Barta bounds for the 4fπ level of SiF²²⁺ at R = 0.5

An electron in ℝ³ has H = −½Δ − 14/r_A − 9/r_B in atomic units, with A and B fixed 0.5 apart. With ξ = (r_A+r_B)/0.5 and η = (r_B−r_A)/0.5, 4fπ is ρe^(iφ)f(ξ)g(η), in cylindrical ρ and φ, where f has no node and g has 2 nodes. We enclose its energy E without any integral.

Bounds are rounded outwards (lower ones down, upper ones up). Gaps come from the printed bounds.

For E = −8p², 2r_Ar_B(H−E) acts on fg as the sum of
X = −(ξ²−1)∂² − 4ξ∂ + p²(ξ²−1) − 11.5ξ and Y = −(1−η²)∂² + 4η∂ + p²(1−η²) − 2.5η.
X's lowest eigenvalue α and Y's third β grow with p and cancel at 4fπ, so α + β ≥ 0 at some p proves E ≥ −8p². Barta's inequality, applied between the nodes, keeps them within the ranges of Xf/f and Yg/g for trial functions with the right numbers of nodes. These ratios have poles unless Xf and Yg vanish at the nodes.

From below, take p = 1.4905, t = (ξ−1)/(ξ+1) in [0,1), and f = (ξ+1)^(1.8578) e^(−1.4905ξ)h(t). Then Xf/f has the term (2.981×3.8578 − 11.5)ξ ≥ 0.0001018, and the rest is −9.2537 − 5.3092t − [t(1−t)²h″ + (2 − 4.2464t − 3.7156t²)h′]/h. Put h = exp(∫v dt) with v = 0.7375. That makes the rest
−10.7287 − 2.7214t + 3.8281t² − 0.5439t³,
whose turning and end values are −10.7287 at t = 0, −11.2401 at 0.39 and −10.1659 at 1. Adding the ξ term's 0.0001018, α ≥ −11.240.
Put g = (η+0.3748)(η−0.5407)exp(∫v dη) with v = ℓ + (η+0.3748)(η−0.5407)(−0.0152 − 0.0042η), where ℓ ≈ 0.3085 + 0.2356η has the least degree that makes Yg vanish at −0.3748 and 0.5407. Then Yg/g = 2.2216 − 2.5η − 2.2216η² − (1−η²)(0.3360 + 0.1199η + 0.0355η² − 0.0095η³ − 0.0018η⁴ + 0.0001η⁵ + (2×10⁻⁵)η⁶) + 4η(0.3116 + 0.2390η − 0.0145η² − 0.0042η³) − (−9.3589 − 1.3715η − 0.9642η² + 0.0594η³ + 0.0168η⁴), the last bracket coming from differentiating the factor (η+0.3748)(η−0.5407). That is
11.2445 − 0.0021η − 0.001η² + 0.0120η³ + 0.0037η⁴ − 0.0097η⁵ − 0.0018η⁶ + 0.0001η⁷ + (2×10⁻⁵)η⁸,
whose turning and end values are 11.2450 at η = −1, 11.2435 at −0.78, 11.2448 at −0.23, 11.2441 at 0.27, 11.2464 at 0.88 and 11.2457 at 1. So β ≥ 11.243, α + β ≥ 0.003, and E ≥ −8(1.4905)² ≥ −17.773. Here and below, coefficients are shown rounded, but each step and value uses the exact ones.

From above, take p = 1.43, and f = (ξ+1)^(2.02) e^(−1.43ξ)h(t). Then Xf/f has the term (2.86×4.02 − 11.5)ξ ≤ −0.0028, and the rest is −9.817 − 6.100t − [t(1−t)²h″ + (2 − 3.68t − 4.04t²)h′]/h. Put h = exp(∫v dt) with v = 0.8. That makes the rest
−11.417 − 3.796t + 4.512t² − 0.64t³,
whose turning and end values are −11.417 at t = 0, −12.271 at 0.47 and −11.342 at 1. Adding the ξ term's −0.0028, α ≤ −11.34.
Put g = (η+0.37)(η−0.54)exp(∫v dη) with v ≈ 0.316 + 0.202η, which makes Yg vanish at −0.37 and 0.54. Then Yg/g = 2.045 − 2.5η − 2.045η² − (1−η²)(0.302 + 0.128η + 0.041η²) + 4η(0.316 + 0.202η) − (−9.472 − 1.334η − 0.809η²)
= 11.214 − 0.028η − 0.165η² + 0.128η³ + 0.041η⁴,
whose turning and end values are 10.990 at η = −1, 11.215 at −0.08, 11.167 at 0.73 and 11.190 at 1. So β ≤ 11.22, α + β ≤ −0.12, and E ≤ −8(1.43)² ≤ −16.3.

At p = 1.4905, α's floor −11.240 becomes −14.57 without the coefficient 0.7375. At p = 1.4905, β's floor 11.243 becomes 10.07 with the node −0.3748 at −0.4248, 9.17 with the node −0.3748 at −0.3248, 8.41 with the node 0.5407 at 0.4907, 9.63 with the node 0.5407 at 0.5907, 11.18 without the coefficient −0.0152 and 11.238 without the coefficient −0.0042. Without (ξ+1)^(1.8578), Xf/f would fall like −5.538ξ and give no bound.

Tuning p, the nodes and the polynomials in the two exponents, of the listed degrees in t and η, gives these bounds on E. It starts from a fit to the finite-difference results below. The slack is how far the floors lie under α and β at the true p.
degrees | lower | upper | gap/(−E) | slack under α, β | time
0, 2 | −22.0 | −13.7 | 47% | 3, 0.04 | 50 ms
0, 3 | −21.9 | −13.8 | 46% | 3, 0.005 | 60 ms
1, 4 | −17.8 | −16.7 | 6.2% | 0.06, 0.0005 | 80 ms
1, 5 | −17.8 | −16.7 | 6.2% | 0.06, 6×10⁻⁵ | 90 ms
2, 6 | −17.709 | −17.660 | 0.28% | 0.02, 5×10⁻⁶ | 90 ms
3, 8 | −17.6852 | −17.6775 | 0.044% | 0.0008, <10⁻⁶ | 0.1 s
4, 10 | −17.68441 | −17.68379 | 0.0035% | 0.0002, <10⁻⁶ | 0.1 s

Finite differences, uncertified, give E ≈ −17.6841 and α = −β ≈ −11.24, with g vanishing at η ≈ −0.375 and 0.541.